Stark shift of isopropylarsine at 20 kV/cm

Treat isopropylarsine (SMILES CC(C)[AsH2]), with the dihedral H–C–As–(lone pair) near 60°, as a rigid rotor with principal axes a, b and c, ignoring nuclear spin and any torsion or inversion (whose tunnelling can average away a component of a real dipole). Its calculated dipole (B3LYP/def2-SVPD) is 1.03 D along the a axis, 0.17 D along the b axis and 0.16 D along the c axis. With no angular momentum about the field, a state is a function of the field's direction n = (x, y, z) in the frame (a, b, c). In GHz, with its rounded rotational constants, a coupling of 0.5034 per D·kV/cm and L = −i n×∇ on the unit sphere,

H = 7.48 L_x² + 2.7 L_y² + 2.15 L_z² − 10.4x − 1.7y − 1.6z.

Bound its lowest eigenvalue E, and how well 20 kV/cm orients the dipole. All claims are about this model, not about experiment.

Bounds, including derived ones and any figure marked "at least", are rounded outwards (lower ones down, upper ones up), and the field term's minimum is rounded down. Gaps and percentages come from the printed bounds.

The field term alone gives E ≥ −10.6588. To use the kinetic energy, take Barta's bound E ≥ min Hψ/ψ with ψ = exp(k·n). The linear part of this local energy is (4.85k_x − 10.4)x + (9.63k_y − 1.7)y + (10.18k_z − 1.6)z, and the rest is −7.48(n×k)_x² − 2.7(n×k)_y² − 2.15(n×k)_z². Cancelling the linear part, with k ≈ (2.14, 0.177, 0.157), proves E ≥ −12.73, worse than before. The better choice k = (1.14, 0.12, 0.11) has

Hψ/ψ ≈ −4.871x − 0.5444y − 0.4802z − 0.0636x² + 0.5882xy + 0.6772xz − 2.8846y² + 0.1975yz − 3.6166z².

Add 3.661(x² + y² + z² − 1), which is zero, and complete the squares:

3.597(x + 0.08176y + 0.09412z − 0.677)² + 0.7523(y + 0.09445z − 0.09713)² + 0.00579(z − 0.686)² − 5.3197.

Done in exact fractions, this gives E ≥ −5.320.

From above, k = (1.4, 0.14, 0.12) has |⟨n⟩| = coth 2|k| − 1/(2|k|) = 0.652987, with |k| = 1.41209, and energy (0.652987/1.41209)(2.425·1.4² + 4.815·0.14² + 5.09·0.12² − 10.4·1.4 − 1.7·0.14 − 1.6·0.12). Hence E ≤ −4.656.

For a convergent ladder, keep the spherical harmonics up to J, and within the rest replace the field term by its minimum, about −10.6588. That lowers H and leaves only shell J + 1 coupled; higher shells lie above 2.15(J + 2)(J + 3) − 10.6588. At J = 0 the coupled levels solve E = −10.4²/[3(−5.81 − E)] − 1.7²/[3(−1.03 − E)] − 1.6²/[3(−0.48 − E)], and the bound is the least of all these.

J | lower | Ritz (upper) | gap/|E| | time
0 | −9.7 | 0 | 207% | 5 ms
1 | −5.4 | −4.1 | 28% | 8 ms
2 | −4.702 | −4.664 | 0.81% | 6 ms
3 | −4.68972 | −4.68920 | 0.011% | 6 ms
4 | −4.6896185 | −4.6896151 | 7.3×10⁻⁵% | 9 ms
5 | −4.6896181 | −4.6896180 | 2.1×10⁻⁶% | 10 ms

So the exponentials miss E by 13% from below and 0.72% from above, and the ladder passes them at J = 2 and J = 2. Second-order perturbation theory, −(10.4²/4.85 + 1.7²/9.63 + 1.6²/10.18)/3 = −7.62, is too low by at least 2.9. Harmonic libration about the field, with quanta 6.918 and 7.790, gives half their sum less 10.6588, or −3.305, too high by at least 1.3. Taken alone, the dipole along a gives [−4.5876, −4.5875], the dipole along b gives [−0.099331, −0.099330] and the dipole along c gives [−0.083350, −0.083349]; their sum is too low by at least 0.080.

E is concave in the field, and its slope against the relative field is −√(10.4² + 1.7² + 1.6²)⟨cos⟩, for the angle between dipole and field. At 19.8 and 20.2 kV/cm it is at least −4.62035 and −4.75909, against at most −4.68961 midway. So (−4.62035 + 4.68961)/0.01 ≤ √(10.4² + 1.7² + 1.6²)⟨cos⟩ ≤ (−4.68961 + 4.75909)/0.01, and for isopropylarsine ⟨cos⟩ lies in [0.6497, 0.6519]. The last Ritz state has ⟨n⟩ = (0.647, 0.065, 0.058), uncertified, for a dipole along (0.976, 0.159, 0.15). The next eigenvalue of this H, 4.85 above E without a field, lies in [5.973082, 5.973084] by the last row's matrices, which is 10.6627 to 10.6628 above it.

Gaps and ratios use the printed bounds unless stated. Intermediate decimals and uncertified values are each rounded from full precision. The comparisons with E use the table's best bounds, which are tighter than the worked exponentials'.